Building the Kantorovich potential of four electrons on 11 sites of a face-centred cubic lattice

A finite lattice model has four electrons, at most one per site. With coordinates in units of 1/√2, the sites are A (1,1,0), B (0,2,0), C (2,2,0), D (1,3,0), E (0,4,0), F (1,0,1), G (2,1,1), H (0,3,1), J (2,0,2), K (1,3,2), L (1,0,3). The screened pair energy 120 exp(−r/5)/r is rounded to w = 98, 64, 49, 40, 34, 30, 27, 22, 17, 16 at squared distances r² = 1, 2, 3, 4, 5, 6, 7, 9, 12, 13. The mean occupations are ρ = A 0.55, B 0.5, C 0.5, D 0.4, E 0.1, F 0.35, G 0.55, H 0.4, J 0.2, K 0.35, L 0.1. A plan is a mixture of configurations (lists of occupied sites) with these means, and V is the least mean repulsion of any plan. No quantum state with these occupations has less.

The pair energies are
   B  C  D  E  F  G  H  J  K  L
A 98 98 64 34 98 98 49 49 40 34
B    64 98 64 49 49 98 30 49 27
C       98 40 49 98 49 40 49 27
D          98 34 49 98 27 64 22
E             22 27 98 17 49 16
F                98 34 98 34 64
G                   40 98 49 49
H                      27 98 27
J                         34 98
K                            34

Given any potential u on the sites, call a configuration's repulsion minus its sum of u its net energy. If c is the lowest of the 330 net energies, averaging gives V ≥ c + Σ u_i ρ_i. Start from u = 0. The lowest configuration is AEKL, so V ≥ c = 34 + 40 + 34 + 49 + 16 + 34 = 207.

If every lowest configuration has at most k electrons in a set S, but ρ(S) > k, raising u on S by δ gains δ(ρ(S) − k), until a fuller configuration ties. Each step scans many sets for an S with a large gain. It lists the configurations that are lowest, then one that ties with them soonest and its present net energy. A site written twice counts double, and is raised by 2δ.
1. S = ABCDFGHK has ρ = 3.6 but gets 2 from AEKL. CEFK has 3 there, at 243, so δ = 36. Now u = (36, 36, 36, 36, 0, 36, 36, 36, 0, 36, 0), c = 135, V ≥ 264.6.
2. S = ABCDEGH has ρ = 3 but gets 2 from AEKL, CEFK. BEGL has 3 there, at 232 − 36 − 36 = 160, so δ = 25. Now u = (61, 61, 61, 61, 25, 36, 61, 61, 0, 36, 0), c = 85, V ≥ 289.6.
3. S = ACDFGJ has ρ = 2.55 but gets at most 2 from AEKL, BEGL, CEFK. ADJK has 3 there, at 278 − 61 − 61 − 36 = 120, so δ = 35. Now u = (96, 61, 96, 96, 25, 71, 96, 61, 35, 36, 0), c = 15, V ≥ 308.85.
4. S = BG has ρ = 1.05 but gets none from ADJK, CEFK. ADGL has 1 there, at 316 − 96 − 96 − 96 = 28, so δ = 13. Now u = (96, 74, 96, 96, 25, 71, 109, 61, 35, 36, 0), c = 15, V ≥ 322.5.
5. S = ABCGH has ρ = 2.5 but gets at most 2 from ADGL, ADJK, BDGL, CEFK. ACHJ has 3 there, at 312 − 96 − 96 − 61 − 35 = 24, so δ = 9. Now u = (105, 83, 105, 96, 25, 71, 118, 70, 35, 36, 0), c = −3, V ≥ 327.
6. S = ABCDEGHK has ρ = 3.35 but gets 3 from ACHJ, ADGL, BDGL, CGHL. ADGH has 4 there, at 398 − 105 − 96 − 118 − 70 = 9, so δ = 12. Now u = (117, 95, 117, 108, 37, 71, 130, 82, 35, 48, 0), c = −39, V ≥ 331.2.
7. S = ABFGJ has ρ = 2.15 but gets at most 2 from ACHJ, ADGH, ADGK, ADGL, BDGL, CGHL. BDFG has 3 there, at 377 − 95 − 108 − 71 − 130 = −27, so δ = 12. Now u = (129, 107, 117, 108, 37, 83, 142, 82, 47, 48, 0), c = −63, V ≥ 333.
8. S = AB has ρ = 1.05 but gets 1 from ACHJ, ADGH, ADGK, ADGL, BDFG, BDGL. ABEG has 2 there, at 370 − 129 − 107 − 37 − 142 = −45, so δ = 18. Now u = (147, 125, 117, 108, 37, 83, 142, 82, 47, 48, 0), c = −81, V ≥ 333.9.
9. S = CEFGHKL has ρ = 2.35 but gets 2 from ABEG, ACHJ, ADGH, ADGK, ADGL, BDFG, BDGL. BCEG has 3 there, at 342 − 125 − 117 − 37 − 142 = −79, so δ = 2. Now u = (147, 125, 119, 108, 39, 85, 144, 84, 47, 50, 2), c = −85, V ≥ 334.6.
10. S = EFGHJKL has ρ = 2.05 but gets 2 from ABEG, ACHJ, ADGH, ADGK, ADGL, BCEG, BCFK, BDFG, BDGL. BEFG has 3 there, at 309 − 125 − 39 − 85 − 144 = −84, so δ = 1. Now u = (147, 125, 119, 108, 40, 86, 145, 85, 48, 51, 3), c = −87, V ≥ 334.65.
11. S = ABCFGGHJKL has ρ = 4.05 but gets 4 from ABEG, ACHJ, ADGH, ADGK, ADGL, BCEG, BCFK, BDFG, BDGL, BEFG. ABGK has 5 there, at 383 − 147 − 125 − 145 − 51 = −85, so δ = 2. Now u = (149, 127, 121, 108, 40, 88, 149, 87, 50, 53, 5), c = −95, V ≥ 334.75.

The lowest configurations can now be mixed into ρ, and such a plan attains the bound:
probability | configuration | repulsion | sum of u
0.25 | BCFK | 64 + 49 + 49 + 49 + 49 + 34 = 294 | 389
0.2 | ACHJ | 98 + 49 + 49 + 49 + 40 + 27 = 312 | 407
0.2 | ADGH | 64 + 98 + 49 + 49 + 98 + 40 = 398 | 493
0.05 | ABGK | 98 + 98 + 40 + 49 + 49 + 49 = 383 | 478
0.05 | ADGK | 64 + 98 + 40 + 49 + 64 + 49 = 364 | 459
0.05 | ADGL | 64 + 98 + 34 + 49 + 22 + 49 = 316 | 411
0.05 | BCEG | 64 + 64 + 49 + 40 + 98 + 27 = 342 | 437
0.05 | BDFG | 98 + 49 + 49 + 34 + 49 + 98 = 377 | 472
0.05 | BDGL | 98 + 49 + 27 + 49 + 22 + 49 = 294 | 389
0.05 | BEFG | 64 + 49 + 49 + 22 + 27 + 98 = 309 | 404
Hence V = 0.25·294 + 0.2·312 + 0.2·398 + 0.05·383 + 0.05·364 + 0.05·316 + 0.05·342 + 0.05·377 + 0.05·294 + 0.05·309 = 334.75, which is 130.19 below the mean field, Σ_{i<j} w_ij ρ_i ρ_j ≈ 464.94. Relative to that 130.19, the gap was 98% initially, 20% after step 3, 2.7% after step 6, 0.12% after step 9 and 0.077% after step 10.

An error in the potential leaves the bound valid, at this price:
change | a lowest configuration | change in c | change in Σ u_i ρ_i | loss
u_A + 5 | ABEG | −5 | 2.75 | 2.25
u_A − 5 | BCEG | 0 | −2.75 | 2.75
u_B + 5 | ABEG | −5 | 2.5 | 2.5
u_B − 5 | ACHJ | 0 | −2.5 | 2.5
u_D + 5 | ADGH | −5 | 2 | 3
u_D − 5 | ABEG | 0 | −2 | 2
u_F + 5 | BCFK | −5 | 1.75 | 3.25
u_F − 5 | ABEG | 0 | −1.75 | 1.75